One electron on the bare nuclei of CH₂F₂O (SMILES OC(F)F)

The 6 nuclei of CH₂F₂O are fixed by this idealized Z-matrix, in bohr and degrees:
O1
C2 O1 2.65
F3 C2 2.55 O1 107
F4 C2 2.55 O1 107 F3 115
H5 O1 1.85 C2 102 F3 −55
H6 C2 2.05 O1 113 H5 180
One nonrelativistic electron in ℝ³ has H = −½Δ − Σ Zᵢ/rᵢ in atomic units. We enclose the deepest levels of this ion, CH₂F₂O³³⁺.

Bounds are rounded outwards (lower ones down, upper ones up). Percentages come from the printed numbers.

Near a nucleus Z, the other 5 attract by Φ + U₁ + U₂ + …, where the multipole Uₗ has the angular mean square (Mₗrˡ)²/(2l+1), so M₁ is the field. Its 1s level should be near e = −Z²/2 − Φ. Distances are shown rounded, but all sums use them unrounded.
O1: Φ = 6/2.65 + 2×9/4.18 + 1/1.85 + 1/3.93 ≈ 7.365, so e ≈ −39.365. The fields, 0.85 from C2, 0.51 from F3, 0.51 from F4, 0.29 from H5 and 1 more, combine to M₁ = 1.78; M₂ = 0.401 and M₃ = 0.171.
C2: Φ = 8/2.65 + 2×9/2.55 + 1/3.53 + 1/2.05 ≈ 10.849, so e ≈ −28.849. The fields, 1.4 from F3, 1.4 from F4, 1.1 from O1, 0.24 from H6 and 1 more, combine to M₁ = 1.28; M₂ = 0.335 and M₃ = 0.485.
F3: Φ = 8/4.18 + 6/2.55 + 9/4.11 + 1/4.30 + 1/3.85 ≈ 6.947, so e ≈ −47.447. The fields, 0.92 from C2, 0.53 from F4, 0.46 from O1, 0.068 from H6 and 1 more, combine to M₁ = 1.83; M₂ = 0.495 and M₃ = 0.150.
F4: Φ = 8/4.18 + 6/2.55 + 9/4.11 + 1/4.37 + 1/3.76 ≈ 6.950, so e ≈ −47.450. The fields, 0.92 from C2, 0.53 from F3, 0.46 from O1, 0.071 from H6 and 1 more, combine to M₁ = 1.84; M₂ = 0.495 and M₃ = 0.150.

Cutting space into disjoint balls and their exterior, with Neumann conditions, lowers every level. For a nucleus alone in a ball of radius d, the slopes of hydrogen's regular s and p solutions at Zd give floors, in units of Z²: F (d = 1.1) has its first two levels above −0.501×81 and −0.142×81; O (d = 0.9) has its first two levels above −0.501×64 and −0.167×64; C (d = 0.8) has its first two levels above −0.509×36 and −0.193×36; H (d = 0.5) has no level under −3.056. In C2's ball the others attract by at most Σ Z/(distance − 0.8) ≈ 8/1.85 + 2×9/1.75 + 1/2.73 + 1/1.25, which rounds up to 15.8. The exterior's potential is harmonic, so it is lowest on some ball's surface. For each ball, here are that attraction, the floors under its first two levels, and the floor under the potential on its surface.
ball | others | first | second | surface
O1 | 10.3 | −42.4 | −21.0 | −19.2
C2 | 15.8 | −34.2 | −22.8 | −23.3
F3 | 10.4 | −51.0 | −22.0 | −18.6
F4 | 10.5 | −51.1 | −22.1 | −18.7
H5 (the worst H) | 12.9 | −16.0 | – | −14.9
So at most 4 levels lie under ρ = −23.3, set by C2's surface, and the ground energy is at least −51.1, against −578 for the united atom.

With that count, Temple's lower bound lies about σ²/(−23.3 − e) under the energy of a trial function with variance σ². A plain 1s has σ² ≈ M₁²/Z² + 9M₂²/2Z⁴ + 45M₃²/Z⁶. The factor 1 + Σ Uₗ(1/(lZ²) + r/((l+1)Z)), over l ≤ L, cancels those multipoles and gains about 9M₁²/4Z⁴ + 15M₂²/2Z⁶ + 525M₃²/8Z⁸.
O1: σ² ≈ 1.78²/64 + 0.401²/910 + 0.171²/5825 ≈ 0.050, and with every remainder bounded it is at most 0.050, costing 0.050/16.1 = 0.0031. Polarizing gains 0.0017 + 4.6×10⁻⁶ + 1.1×10⁻⁷, and leaves σ² ≤ 0.00029, 3.1×10⁻⁵, 2.5×10⁻⁵ for L = 1, 2, 3.
C2: σ² ≈ 1.28²/36 + 0.335²/288 + 0.485²/1037 ≈ 0.046, and with every remainder bounded it is at most 0.047, costing 0.047/5.55 = 0.0085. Polarizing gains 0.0028 + 1.8×10⁻⁵ + 9.2×10⁻⁶, and leaves σ² ≤ 0.00062, 0.00040, 0.00012 for L = 1, 2, 3.
F3: σ² ≈ 1.83²/81 + 0.495²/1458 + 0.150²/11810 ≈ 0.042, and with every remainder bounded it is at most 0.042, costing 0.042/24.1 = 0.0017. Polarizing gains 0.0011 + 3.5×10⁻⁶ + 3.4×10⁻⁸, and leaves σ² ≤ 0.00024, 1.3×10⁻⁵, 1.1×10⁻⁵ for L = 1, 2, 3.
F4: σ² ≈ 1.84²/81 + 0.495²/1458 + 0.150²/11810 ≈ 0.042, and with every remainder bounded it is at most 0.042, costing 0.042/24.2 = 0.0017. Polarizing gains 0.0012 + 3.5×10⁻⁶ + 3.4×10⁻⁸, and leaves σ² ≤ 0.00024, 1.3×10⁻⁵, 1.1×10⁻⁵ for L = 1, 2, 3.

Lehmann's method treats the 4 functions together: if (H−λ)(H−ρ) is negative on the span of m of them, m levels lie between λ and ρ. Terms between sites are bounded by Cauchy–Schwarz. This and Ritz's upper bounds take 0.3 s of interval arithmetic. The table has each level's enclosure without polarization, its widths before rounding as L grows, and the best enclosure.
level | near | L=0 | widths at L=1, 2, 3 | best | width/Φ
1 | F4 | [−47.4514, −47.4496] | 1×10⁻⁵, 5×10⁻⁷, 4×10⁻⁷ | [−47.4507768, −47.4507763] | 7×10⁻⁶%
2 | F3 | [−47.4492, −47.4474] | 1×10⁻⁵, 5×10⁻⁷, 4×10⁻⁷ | [−47.4486025, −47.4486020] | 7×10⁻⁶%
3 | O1 | [−39.3678, −39.3646] | 2×10⁻⁵, 2×10⁻⁶, 1×10⁻⁶ | [−39.366419, −39.366416] | 4×10⁻⁵%
4 | C2 | [−28.8571, −28.8485] | 0.0001, 7×10⁻⁵, 2×10⁻⁵ | [−28.85141, −28.85138] | 0.0003%

Only the rounding of the Z-matrix makes Φ differ within {F3, F4}, which symmetry would make equivalent. To more digits C2's e is in [−28.8485251, −28.8485250], so level 4 lies between 0.00285 and 0.00289 below it. The balls' −51.1 was 7.7% too low.